Two qubits with Heisenberg exchange, and one mode with anisotropic coupling

With Pauli matrices X, Y, Z and an untruncated oscillator a, in units of a's quantum,
H = 0.25(Z₁ + Z₂) + 0.5(X₁X₂ + Y₁Y₂ + Z₁Z₂) + a†a + [(0.4X₂ − 0.2iY₂)a† + h.c.].
Bound the ground energy E from below, by sums of squares and by constraints on the ground state's moments.

Bounds are rounded outwards (lower ones down, upper ones up). Gaps and percentages come from the printed numbers, unless stated otherwise.

H is real and commutes with Z₁Z₂(−1)^(a†a). A Ritz state with up to 6 quanta gives E ≤ −1.57923522, which is S ≈ 0.0792 below the uncoupled level at −1.500. Dropping the square A†A with A = 0.4X₂ − 0.2iY₂ + a leaves −0.2 + 0.25Z₁ + 0.09Z₂ + 0.5(X₁X₂ + Y₁Y₂ + Z₁Z₂), so E ≥ −1.7128, a gap of 1.7 S.

Any other squares A†A may be dropped too, if what remains acts on the qubits alone. Letting A combine a, a† and qubit operators of the same symmetry gives −1.5825, closing 98% of that gap. Further terms in A, the best pair first, with the runners-up in brackets:
Z₁Z₂a and Z₁Z₂a†: −1.579273, 99.97% closed (in their place, the pair with Z₂a would reach about −1.579623 and that with Z₁a −1.579677).

Pruned and rounded, such a certificate is H = R + Σ Qᵢⱼvᵢ†vⱼ, with Q positive semidefinite and given by its lower triangle:
v = (iY₁, X₂, iY₂, X₁Z₂, iZ₁Y₂, a, Z₁Z₂a, Z₁Z₂a†),
Q = [0.112; −0.203, 0.406; 0.046, −0.123, 0.098; −0.068, 0.102, 0.03, 0.089; 0.202, −0.376, 0.093, −0.117, 0.37; −0.046, 0.232, −0.2, −0.086, −0.125, 0.715; 0.014, −0.002, −0.017, −0.009, 0.04, 0, 0.234; 0.072, −0.127, 0.017, −0.055, 0.128, 0, 0, 0.051].
Expanding reproduces H's terms with oscillators, here up to adjoints:
X₂a: 0.232 + 0.04 + 0.128 = 0.4
iY₂a: 0.2
a†a: 0.715 + 0.234 + 0.051 = 1
iY₁a: 0.046 + 0.009 − 0.055 = 0
X₁Z₂a: 0.014 + 0.072 − 0.086 = 0
Z₁X₂a: −0.017 + 0.017 = 0
iZ₁Y₂a: 0.002 − 0.127 + 0.125 = 0
What remains is R = −1.126 + 0.064Z₁ + 0.004Z₂ + 0.44X₁X₂ + 0.408Y₁Y₂ − 0.388Z₁Z₂, whose lowest eigenvalue gives E ≥ −1.59. This short version closes 92% of the first gap.

Allowing every A that is linear in the oscillator is the same as minimizing ⟨H⟩ over moments of degree 2 with all ⟨A†A⟩ ≥ 0, and gives −1.579262. An eigenstate also has ⟨[H, O]⟩ = 0, which that optimum violates. Of the most violated cases, these four gain most, with shares from unrounded bounds:
[H, Z₁a²] = −0.8Z₁X₂a + 0.4iZ₁Y₂a − 2Z₁a² + i(X₁Y₂a² − Y₁X₂a²) has the mean −0.012. Imposed alone, it closes 70% of what is left.
[H, iY₁a] = −0.4iY₁X₂ − 0.2Y₁Y₂ + 0.5X₁a − iY₁a + X₁Z₂a − Z₁X₂a has the mean 0.0018. Imposed alone, it closes 3.9% of what is left.
[H, X₁Z₂a] = 0.2X₁X₂ − 0.4iX₁Y₂ + i(Y₁a − Y₂a) − X₁Z₂a + 0.5iY₁Z₂a − 0.4(X₁X₂a² − X₁X₂a†a) − 0.8i(X₁Y₂a² + X₁Y₂a†a) has the mean 0.0017. Imposed alone, it closes 3.8% of what is left.
[H, X₁a] = −0.4X₁X₂ + 0.2iX₁Y₂ − X₁a + 0.5iY₁a + i(Y₁Z₂a − Z₁Y₂a) has the mean −0.0015. Imposed alone, it closes 3.2% of what is left.
A ground state has ⟨O†[H, O]⟩ ≥ 0 as well, since O cannot lower its energy. One case limits the fourth moment:
O = a²: ⟨0.8X₂a†²a − 0.4iY₂a†²a + 2a†²a²⟩ ≤ 0.

In the table O runs over the products whose commutator fits the degree, and ⟨Oᵢ†[H, Oⱼ]⟩ is a positive matrix.
constraints | moments | lower bound | gap/S | time
degree 2: squares | 27 | −1.579262 | 3.4e-4 | 10 ms
and [H, O] | 27 | −1.5792382 | 3.8e-5 | 10 ms
and O†[H, O] | 27 | −1.57923525 | 3.8e-7 | 30 ms
degree 4: squares alone | 65 | −1.579262 | 3.4e-4 | 20 ms
and O†[H, O] for O = a² | 65 | −1.57923524 | 2.5e-7 | 20 ms
and [H, O] | 65 | −1.57923524* | 2.5e-7 | 20 ms
and O†[H, O] | 65 | −1.57923523* | 1.3e-7 | 50 ms
*Proved, but the solver was too inaccurate to tell whether these constraints give more.
Squares of degree 4 alone gain nothing, as their quartic terms cannot cancel. The solver's residuals are bounded with the ground state's ‖aᵏψ‖ ≤ 0.6ᵏ, which follows from taking those powers for O. Maximizing ⟨H⟩ under the last row's constraints gives E ≤ −1.5792352 with no trial state.

With ⟨H⟩ held below the Ritz bound, the sixth row encloses these moments of the equal mixture of ground states:
moment | first row's optimum (uncertified) | proved
⟨Z₁⟩ | −0.090 | [−0.0897, −0.0896]
⟨Z₂⟩ | 0.036 | [0.0356, 0.0357]
⟨X₁X₂⟩ | −0.982 | [−0.9818, −0.9817]
⟨Y₁Y₂⟩ | −0.953 | [−0.9531, −0.9530]
⟨Z₁Z₂⟩ | −0.939 | [−0.9389, −0.9388]
⟨X₂a⟩ | −0.158 | [−0.1574, −0.1573]
⟨iY₂a⟩ | −0.089 | [−0.0890, −0.0889]
⟨a²⟩ | 0.045 | [0.0451, 0.0452]
⟨a†a⟩ | 0.033 | [0.0325, 0.0326]